The number of promoted electrons in quartet GaSi from density matrices under an energy cap

GaSi has a bond of 2.44 Å, with z pointing from Ga to Si. Ĥ is the Coulomb Hamiltonian of 7 electrons (38 more are frozen) in 8 orbitals: 10σ² 11σ² 12σ¹ 5π² of Hartree–Fock (ROHF) in cc-pVTZ, and the 3 virtual combinations closest to the STO-3G space. Its rounded integrals define a finite-basis problem, not the continuum one. Energies are in mEh, with totals counted from E(ROHF) = −2212.172 Eh. The spin-averaged Fock levels are 10σ −589 (65% on Si), 11σ −400 (69% on Ga), 12σ −135 (57% on Si), 5π −117 (80% on Si), 6π 150 (81% on Ga) and 13σ 369 (53% on Ga). Percentages are uncertified weights of orbitals on atoms and, below, of vectors in excitations i → a of the ROHF determinant (only the largest are listed).

ψ is the lowest of 352 ⁴A₂ states (in C₂v), and A is the number of promoted electrons, the total occupation of the orbitals that ROHF leaves empty. Operators are projected on these states. Enclose ⟨A⟩ in ψ by semidefinite programs over the 352 elements of the spin-averaged one- and two-electron density matrices, given the electron number N, the spin S and an upper bound U on the energy. Only the mean of S² is imposed, which is weaker than working in the state of largest S_z. Bounds are rounded outwards. Widths are taken from the printed bounds; other table entries, intermediate steps and diagnostics use unrounded values.

The one-electron matrix of A has the rounded eigenvalues 0 (×5), 1 (×3). Filling the unrounded ones from either end with 5 up spins and 2 down spins gives A₋ = 0 ≤ A ≤ A₊ = 5. Every state has ⟨O†O⟩ ≥ 0 for O ~ aa (D), a†a† (Q) and a†a (G), and ⟨O†O + OO†⟩ ≥ 0 for aaa (T1) and a†aa (T2). For O ~ a†a that keep its spin and spatial symmetry, the eigenstate ψ also obeys 8 Brillouin equations ⟨[Ĥ, O]⟩ = 0 (B) and, being the lowest, stability, ⟨[O†, [Ĥ, O]]⟩ ≥ 0 (St). So ⟨A⟩ lies between the extremes of A over all density matrices that pass these tests and have ⟨Ĥ⟩ ≤ U; no gap is needed. With U = −43.37, from full CI, verified dual solutions give these intervals, whose widths are in units of 0.103, the distance from ROHF's 0 to the uncertified true 0.103:
conditions | largest block | seconds | energy ≥ | ⟨A⟩ | width
D and occupations ≤ 2 | 16 | 0.32 | −1401 | [A₋, 4.25] | 41
DQ | 16 | 0.47 | −728 | [0.00, 3.56] | 35
DQG | 24 | 0.94 | −75 | [0.01, 0.52] | 5.0
DQG + B | 24 | 0.91 | −75 | [0.01, 0.50] | 4.8
DQG + T1 + T2 | 160 | 22 | −50.0 | [0.04, 0.25] | 2.0
DQG + T1 + T2 + B | 160 | 22 | −50.0 | [0.04, 0.25] | 2.0

B removes 3.9% of the DQG width. It cannot raise the energy bound, since the relaxed set is closed under orbital rotations. T1 and T2 take the distance from that bound to U from 31.63 to 6.63, for which a square-root law predicts a width of 0.51×√(6.63/31.63) ≈ 0.23; it is 0.21. Keeping occupations between 0 and 2, DQG + B gives [0.01, 0.72] without D, [0.00, 0.65] without Q and [0.00, 3.54] without G.

On states of this N and S, with the squares O†O sorted by O's spin, the DQG certificates read, with rounded multipliers, A − 0.01 ⪰ 0.00103(U − Ĥ) + squares, whose mean in ψ includes 28% from singlet Q, 27% from singlet G and 17% from triplet D; and 0.52 − A ⪰ 0.00757(U − Ĥ) + squares, whose mean in ψ includes 56% from singlet G, 15% from singlet Q and 14% from singlet D. DQG's extreme one-electron density matrices (uncertified) differ most in:
element | of A | at the minimum | in ψ | at the maximum
6π (one orbital) | 1 | 0.005 | 0.040 | 0.224
11σ | 0 | 1.980 | 1.929 | 1.770
5π–6π | 0 | 0.007 | 0.049 | 0.146
11σ–12σ | 0 | 0.020 | 0.066 | 0.155
The minimum has |⟨[Ĥ, O]⟩| = 14 for the rotation of 5π into 6π, and a violated doublet T2 condition, led by a†(13σ) a(12σ) a(13σ). The maximum has |⟨[Ĥ, O]⟩| = 39 for the rotation of 5π into 6π, and a violated doublet T2 condition, led by a†(5π) a(5π) a(6π).

Looser caps give these intervals, beside the extremes over genuine states under the same cap:
cap U | all ⁴A₂ states (uncertified) | DQG | DQG + B | DQG + B + St
none | – | [A₋, 5.44] | [A₋, 4.93] | [A₋, 3.71]
0 (ROHF) | [0.00, 0.48] | [A₋, 0.81] | [A₋, 0.80] | [A₋, 0.80]
−41.3 (CISD) | [0.061, 0.159] | [0.01, 0.53] | [0.01, 0.52] | [0.01, 0.52]
−43.37 (full CI) | [0.0995, 0.1066] | [0.01, 0.52] | [0.01, 0.50] | [0.01, 0.50]

With no cap, B and St leave 68% of DQG's interval, and B alone 91%.